Bounds on the lowest ²Σ⁺ and ⁴Π levels of BH₃⁵⁺ (line with spacings R, 2R and R, R = 1.25 bohr)

Three electrons move in the continuum around fixed nuclei: B, H(1), H(2) and H(3) lie on a line in that order, with spacings R, 2R and R, where R = 1.25. In atomic units Ĥ = h₁ + h₂ + h₃ + 1/r₁₂ + 1/r₁₃ + 1/r₂₃, with h = −∇²/2 − 5/r_B − 1/r_H(1) − 1/r_H(2) − 1/r_H(3). Energies omit the nuclear repulsion, 1/1.25 + 5/1.25 + 1/2.5 + 1/3.75 + 5/3.75 + 5/5 = 7.8. The point group is C∞v, of whose rotations about the z axis only multiples of 45° are used to sort the states. In each of the sectors ²Σ⁺ (totally symmetric) and ⁴Π (transforming like x), the levels are E₀ ≤ E₁ ≤ …, with each multiplet counted once. Enclose E₀.

Bounds are rounded outwards (lower ones and ρ down, upper ones up). Percentage gaps come from the printed numbers.

The simplest bound unites the centres. With the hydrogen-like g_A = −∇²/2 − 8/r_A, h = (5/8)g_B + (1/8)g_H(1) + (1/8)g_H(2) + (1/8)g_H(3), so dropping the repulsion and filling each g's shells gives at least −72 for doublets (1s² 2s) and −48 for quartets (1s 2s 2p). The states of h below −1.84 are counted by the eigenvalues above 1 of its Birman–Schwinger kernel. Expanding that in 1540 Sturmians, with a bound on the rest, shows that eigenvalue number 19 is at most 0.975, so there are only 18: 8×σ + 4×π + δ. Gaussian orbitals |i⟩ approximate those, and 6×σ + 3×π + δ more allow for correlation. Bounds on their residuals prove h ≥ Σ eᵢ|i⟩⟨i| − 1.84(1 − P), where P projects on all 32. These are the main ones used below, with their radius about the centre of charge, their mean inverse distance from each kind of centre (which shows where they sit) and their e:

orbital | √⟨r²⟩ | ⟨1/r_B⟩ | ⟨1/r_H(1)⟩ | ⟨1/r_H(2)⟩ | ⟨1/r_H(3)⟩ | e
1σ | 1.29 | 5.00 | 0.80 | 0.27 | 0.20 | −13.773
2σ | 0.998 | 1.20 | 1.48 | 0.34 | 0.24 | −4.968
1π | 1.56 | 1.28 | 0.73 | 0.27 | 0.20 | −4.300
3σ | 2.05 | 1.29 | 0.54 | 0.23 | 0.18 | −4.066
4σ | 2.1 | 0.53 | 0.71 | 0.82 | 0.49 | −3.083
5σ | 2.6 | 0.53 | 0.72 | 0.83 | 0.69 | −2.736
2π | 1.9 | 0.63 | 0.69 | 0.35 | 0.25 | −2.583
1δ | 2.2 | 0.61 | 0.53 | 0.27 | 0.20 | −2.334

Without repulsion a configuration has its bare energy, the sum of its e. Bazley's projection restores part of the repulsion: by Cauchy–Schwarz, 1/r₁₂ is at least the operator that is (Q r₁₂ Q)⁻¹ on a set Q of orbital pairs and 0 elsewhere. One use of it is to split Ĥ into pairs, as half the sum of hᵢ + hⱼ + 2/rᵢⱼ. Each term is then above −16.917 (³Σ⁺) as a triplet and −22.204 (¹Σ⁺) as a singlet. That gives (3/4)(−16.917 − 22.204) ≥ −29.341 for doublets, which have on average 3/2 pairs of each kind, and (3/2)(−16.917) ≥ −25.376 for quartets, whose three pairs are all triplets. With the three projected repulsions kept together, a state with an electron outside P is only known to lie above the other two electrons' bound plus that electron's −1.84. That is a ceiling on the bounds, at −24.775 − 1.84 = −26.615 for doublets and −17.777 − 1.84 = −19.617 for quartets. With all pairs in Q, the sectors with the lowest bounds are:

sector | lowest configuration | bare | configurations | E₀ ≥
²Σ⁺ | (1σ)² 2σ | −13.773 − 13.773 − 4.968 = −32.514 | 1750 | −27.885
²Π | (1σ)² 1π | −13.773 − 13.773 − 4.300 = −31.846 | 2163 | −27.059
²Δ | (1σ)² 1δ | −13.773 − 13.773 − 2.334 = −29.880 | 1284 | ceiling
⁴Π | 1σ 2σ 1π | −13.773 − 4.968 − 4.300 = −23.041 | 1008 | −20.355
⁴Σ⁺ | 1σ 2σ 3σ | −13.773 − 4.968 − 4.066 = −22.807 | 714 | −20.313
⁴Σ⁻ | 1σ (1π)² | −13.773 − 4.300 − 4.300 = −22.373 | 476 | ceiling
⁴Δ | 1σ 2σ 1δ | −13.773 − 4.968 − 2.334 = −21.075 | 576 | ceiling
⁴Φ | 1σ 1π 1δ | −13.773 − 4.300 − 2.334 = −20.407 | 245 | ceiling

The next bare energies in ²Σ⁺ are (1σ)² 3σ at −31.612, (1σ)² 4σ at −30.629 and (1σ)² 5σ at −30.282. The next bare energies in ⁴Π are 1σ 1π 3σ at −22.139, 1σ 2σ 2π at −21.324 and 1σ 1π 4σ at −21.156. With Q limited to pairs of the lowest orbitals (43 s in all), the ceiling and the first two levels' bounds are:

orbitals | ²Σ⁺ ceiling | E₀ ≥ | E₁ ≥ | ⁴Π ceiling | E₀ ≥ | E₁ ≥
2 | −27.075 | −29.302 | −28.448 | −19.914 | −22.177 | −22.141
4 | −27.069 | −29.296 | −28.441 | −19.716 | −21.186 | −20.552
5 | −27.029 | −28.404 | −28.273 | −19.712 | −20.551 | −20.456
7 | −27.021 | −28.383 | −27.634 | −19.688 | −20.535 | −20.432
12 | −27.015 | −28.365 | −27.592 | −19.680 | −20.508 | −20.035
18 | −27.002 | −28.344 | −27.577 | −19.673 | −20.482 | ceiling
25 | −26.930 | −28.242 | −27.502 | −19.645 | −20.420 | ceiling
32 | −26.615 | −27.885 | −27.184 | −19.617 | −20.355 | ceiling

For a normalized ψ of K symmetrized correlated Gaussians, λ = ⟨Ĥ⟩ is an upper bound and r = (Ĥ − λ)ψ is the residual. If λ < ρ ≤ E₁, then (Ĥ − E₀)(Ĥ − ρ) ≥ 0, which gives Temple's E₀ ≥ λ − ‖r‖²/(ρ − λ). Even with half its kinetic energy, h is certified to stay above −30. So with T the electrons' kinetic energy and any s > 0, Ĥ + c ≥ (T + s)/2 for c = 90 + s/2. Dividing the product by Ĥ + c discounts the residual's short wavelengths, and gives the weighted bound E₀ ≥ λ − μ(ρ + c)/(ρ − λ) for a certified μ ≥ 2⟨r|(T + s)⁻¹|r⟩. Both norms are rounded up far enough to cover the rounding of λ.

²Σ⁺ has ρ = −27.184, s = 20 and c = 100:

K | λ | ‖r‖² | μ | Temple's bound | weighted bound | seconds
4 | −27.398 | 191 | 0.311 | −920.0 | −133.220 | 0.3
8 | −27.549 | 109 | 0.141 | −326.2 | −55.678 | 0.7
16 | −27.623 | 78.1 | 0.0595 | −205.6 | −37.493 | 1.8
32 | −27.653 | 52.1 | 0.0165 | −138.8 | −30.215 | 5.9
64 | −27.661 | 27.7 | 0.00518 | −85.8 | −28.452 | 18
128 | −27.663 | 12.5 | 0.00106 | −53.8 | −27.825 | 64
256 | −27.6637 | 7.78 | 0.000189 | −43.9 | −27.6924 | 250

In the last row ρ − λ = 0.4797, so the weighted bound subtracts 0.000189·72.816/0.4797 ≤ 0.0287.

⁴Π has ρ = −19.617, s = 20 and c = 100 (its Gaussians also reach ⁴Φ, which Bazley's bound puts above −19.617):

K | λ | ‖r‖² | μ | Temple's bound | weighted bound | seconds
2 | −19.647 | 186 | 0.848 | −6219.7 | −2291.807 | 0.2
4 | −20.037 | 136 | 0.298 | −343.9 | −77.071 | 0.6
8 | −20.196 | 95.0 | 0.135 | −184.3 | −38.939 | 1.4
16 | −20.284 | 56.8 | 0.0555 | −105.5 | −26.973 | 3.7
32 | −20.313 | 31.3 | 0.0214 | −65.3 | −22.785 | 11
64 | −20.324 | 22.3 | 0.00684 | −51.9 | −21.102 | 36
128 | −20.327 | 12.9 | 0.00192 | −38.5 | −20.545 | 130

In the last row ρ − λ = 0.710, so the weighted bound subtracts 0.00192·80.383/0.710 ≤ 0.218.

Here are the lower bounds together. In brackets is each one's gap to the best upper bound, relative to the ionization energy (the ion's ground energy, from a separate trial function, less this level's upper bound: −24.571 + 27.663 = 3.092 for ²Σ⁺) and the mean electron repulsion (2.453 for ⁴Π).

method | ²Σ⁺ | ⁴Π
united centres | −72 (1434%) | −48 (1128%)
bare | −32.514 (157%) | −23.041 (111%)
pairs | −29.341 (54%) | −25.376 (206%)
Bazley, 32 orbitals | −27.885 (7.2%) | −20.355 (1.1%)
Temple | −43.9 (525%) | −38.5 (741%)
weighted | −27.6924 (0.93%) | −20.545 (8.9%)
E₀ ∈ | [−27.6924, −27.6637] | [−20.355, −20.327]

⁴Π − ²Σ⁺ is in [7.3087, 7.3654], and the first row whose bound on ⁴Π proves that order is "bare". Adding 7.8 for the centres puts ²Σ⁺ above −19.893, at least 2.579 above separated ground-state B³⁺ + H + H⁺ + H⁺ (at most −(5 − 5/16)² − 1/2 ≤ −22.472, by a screened 1s² trial function). Adding 7.8 for the centres puts ⁴Π above −12.555, at least 0.945 above separated ground-state B⁴⁺ + H + H + H⁺ (−25/2 − 1/2 − 1/2 = −13.5). The lowest doublet is ²Σ⁺, as the same methods give ²Π ≥ −27.059 and at least −26.615 in every other sector. The lowest quartet is ⁴Π, as the same methods give ⁴Σ⁺ ≥ −20.313 and at least −19.617 in every other sector. The last trial functions have these means, which are not bounds (Σ runs over the electrons or their pairs, and equivalent centres are averaged):

state | kinetic energy | r₁₂ | Σ1/rᵢⱼ | Σ1/r_B | Σ1/r_H(1) | Σ1/r_H(2) | Σ1/r_H(3)
²Σ⁺ | 23.819 | 1.15 | 4.436 | 10.253 | 3.073 | 0.919 | 0.660
⁴Π | 16.704 | 1.50 | 2.453 | 6.998 | 2.945 | 0.899 | 0.652